¹⁰⁹Sn in the d5/2–g7/2–s1/2–d3/2–h11/2 shell model with pairing and quadrupole forces

¹⁰⁹Sn is modelled as nine neutrons outside an inert ¹⁰⁰Sn core, in the finite basis of the orbits 1d5/2, 0g7/2, 2s1/2, 1d3/2 and 0h11/2 at ε = 0, 0.2, 2.4, 2.6 and 3 MeV. They interact only through pairing of time-reversed states, with G = 0.2 MeV (so that a J = 0 pair in one orbit gains (j + ½)G), and the force −0.02 MeV·(r₁r₂/b²)² P₂(cos θ₁₂) between distinct nucleons, for oscillator orbitals of length b. Bound the ground-state energy E, the lowest of 1,656,029 levels.

Bounds are rounded outwards (lower ones down, upper ones up). Gaps come from the printed numbers, and each set of other percentages is rounded to sum to 100%, counting any unlisted rest.

Some diagonal elements of the interaction V, in MeV:
d5/2–d5/2, J = 0, 2, 4: −0.74, −0.01, 0.07
d5/2–g7/2, J = 1…6: −0.12, −0.06, 0.02, 0.06, 0.06, −0.05
d5/2–s1/2, J = 2, 3: −0.02, 0.11
g7/2–g7/2, J = 0, 2, 4, 6: −0.94, −0.07, 0.05, 0.05
g7/2–s1/2, J = 3, 4: 0, 0
s1/2–s1/2, J = 0: −0.20
Between J = 0 pairs in d5/2, g7/2, s1/2, d3/2, h11/2, V ≈ [−0.74, −0.70, −0.54, −0.53, −0.85; −0.70, −0.94, −0.40, −0.70, −0.98; −0.54, −0.40, −0.20, −0.44, −0.49; −0.53, −0.70, −0.44, −0.52, −0.69; −0.85, −0.98, −0.49, −0.69, −1.41].

Average over all determinants of (d5/2)⁶ (g7/2)³. Pair counts times means of the unrounded V are 15·(−0.0123) for d5/2–d5/2, 18·0.0017 for d5/2–g7/2 and 3·(−0.0080) for g7/2–g7/2. With Σε = 0.6, this centroid gives E ≤ 0.43.

H is the sum over 36 pairs of V + (ε₁ + ε₂)/8, whose lowest eigenvalues are at least −3.115 (J = 0⁺), −0.136 (J = 0⁺), −0.122 (J = 1⁺) and −0.112 (J = 2⁺). So E ≥ 36·(−3.115) ≥ −112.14. By Sasaki's bound one pair state holds at most (9 − 1)/2 = 4 pairs, so filling the multiplets gives E ≥ 4·(−3.115) + 4·(−0.136) + 12·(−0.122) + 16·(−0.112) ≥ −16.26.

Minimizing ⟨H⟩ over two-body density matrices that obey necessary conditions gives a lower bound. Coupled to good angular momentum, the matrix has 160 entries. D, Q and G require ⟨O†O⟩ ≥ 0 for O = aa, a†a† and a†a, and T1 and T2 require ⟨O†O + OO†⟩ ≥ 0 for a†a†a† and a†a†a, in blocks labelled by the rank and parity of O. Where a row's optimum clearly violates a block not yet imposed, one is named.
conditions | blocks, largest size | E ≥ | gap | violated eigenvalue | time
D | 17, 9 | −112.12 | 3519% | G(1⁺): −2.5 | 60 ms
DQ | 34, 9 | −112.12 | 3519% | G(1⁺): −2.5 | 0.1 s
DG | 37, 14 | −4.58 | 61% | Q(2⁺): −0.12 | 0.2 s
DQG | 54, 14 | −4.50 | 59% | T2(9/2⁺): −0.15 | 0.4 s
+T1 | 81, 37 | −4.40 | 55% | T2(5/2⁺): −0.057 | 2 s
+T2 | 112, 118 | −4.00 | 42% | – | 18 s
From above, Hartree–Fock (0.3 s) gives 0.01 and diagonalization in the better parity sector (828,422 states, 94 s) gives −2.68. So −4.00 ≤ E ≤ −2.68 MeV, with the lower bound from the +T2 row, whose own certificate isn't printed. Gaps to that upper bound are shares of 3.11 MeV, the trial state's gain below the centroid.

In the trial state, the DQG certificate's squares make up its gap of 1.82 MeV (G 74%, D 18%, Q 8%). Of its 20 G blocks, these matter most. Listed, from unrounded values, are the lowest eigenvalue at the DQ optimum, the MeV lost if the block is dropped, its squares' value in the trial state, and the main transitions in its leading square.
block | eigenvalue | loss | value | transitions
(3⁺) | −2.49 | 1.1 | 0.40 | 75% h11/2→h11/2, 8% d3/2→d3/2, 7% s1/2→g7/2
(1⁺) | −2.49 | 0.53 | 0.38 | 61% h11/2→h11/2, 19% g7/2→g7/2, 15% d5/2→d5/2
(5⁺) | −2.49 | 0.17 | 0.11 | 97% h11/2→h11/2
(2⁺) | −2.41 | 0.14 | 0.17 | 35% s1/2→d5/2, 26% d3/2→g7/2, 18% d3/2→d5/2
(4⁺) | −2.41 | 0.039 | 0.09 | 35% d3/2→d5/2, 27% s1/2→g7/2, 16% g7/2→d5/2
(4⁻) | −1.92 | 0.026 | 0.04 | 60% h11/2→d5/2, 16% h11/2→d3/2, 14% h11/2→g7/2
(5⁻) | −1.92 | 0.015 | 0.04 | 33% h11/2→s1/2, 20% h11/2→d3/2, 15% h11/2→g7/2
(3⁻) | −1.92 | 0.015 | 0.04 | 70% h11/2→d5/2, 26% h11/2→g7/2

The orbits' occupations (uncertified), and the number of pairs in the fullest J = 0 state, with I the total spin:
optimum | d5/2 | g7/2 | s1/2 | d3/2 | h11/2 | pairs | ⟨I²⟩
DQ | 2.13 | 2.66 | 0.58 | 1.07 | 2.55 | 36.00 | −1094.3
DQG | 3.61 | 4.33 | 0.20 | 0.32 | 0.53 | 2.59 | 0.0
+T1 | 3.65 | 4.32 | 0.18 | 0.31 | 0.54 | 2.59 | 0.0
+T2 | 3.78 | 4.33 | 0.14 | 0.26 | 0.49 | 2.57 | 0.3
Hartree–Fock | 4.37 | 4.58 | 0.02 | 0.03 | 0 | 0.66 | 20.7
diagonalization | 3.91 | 4.39 | 0.12 | 0.20 | 0.38 | 2.04 | 15.8
The +T2 optimum is still no state, as an odd number of nucleons has ⟨I²⟩ ≥ 3/4.

With ⟨H⟩ ≤ −2.68 added, the last rung proves that the lowest state has, on average, 1.76 to 5.64 nucleons in d5/2, 2.42 to 6.46 in g7/2, 0.00 to 1.00 in s1/2, 0.00 to 1.29 in d3/2 and 0.00 to 1.83 in h11/2. So d5/2 holds at least 0.36 fewer than the 6 of simple filling.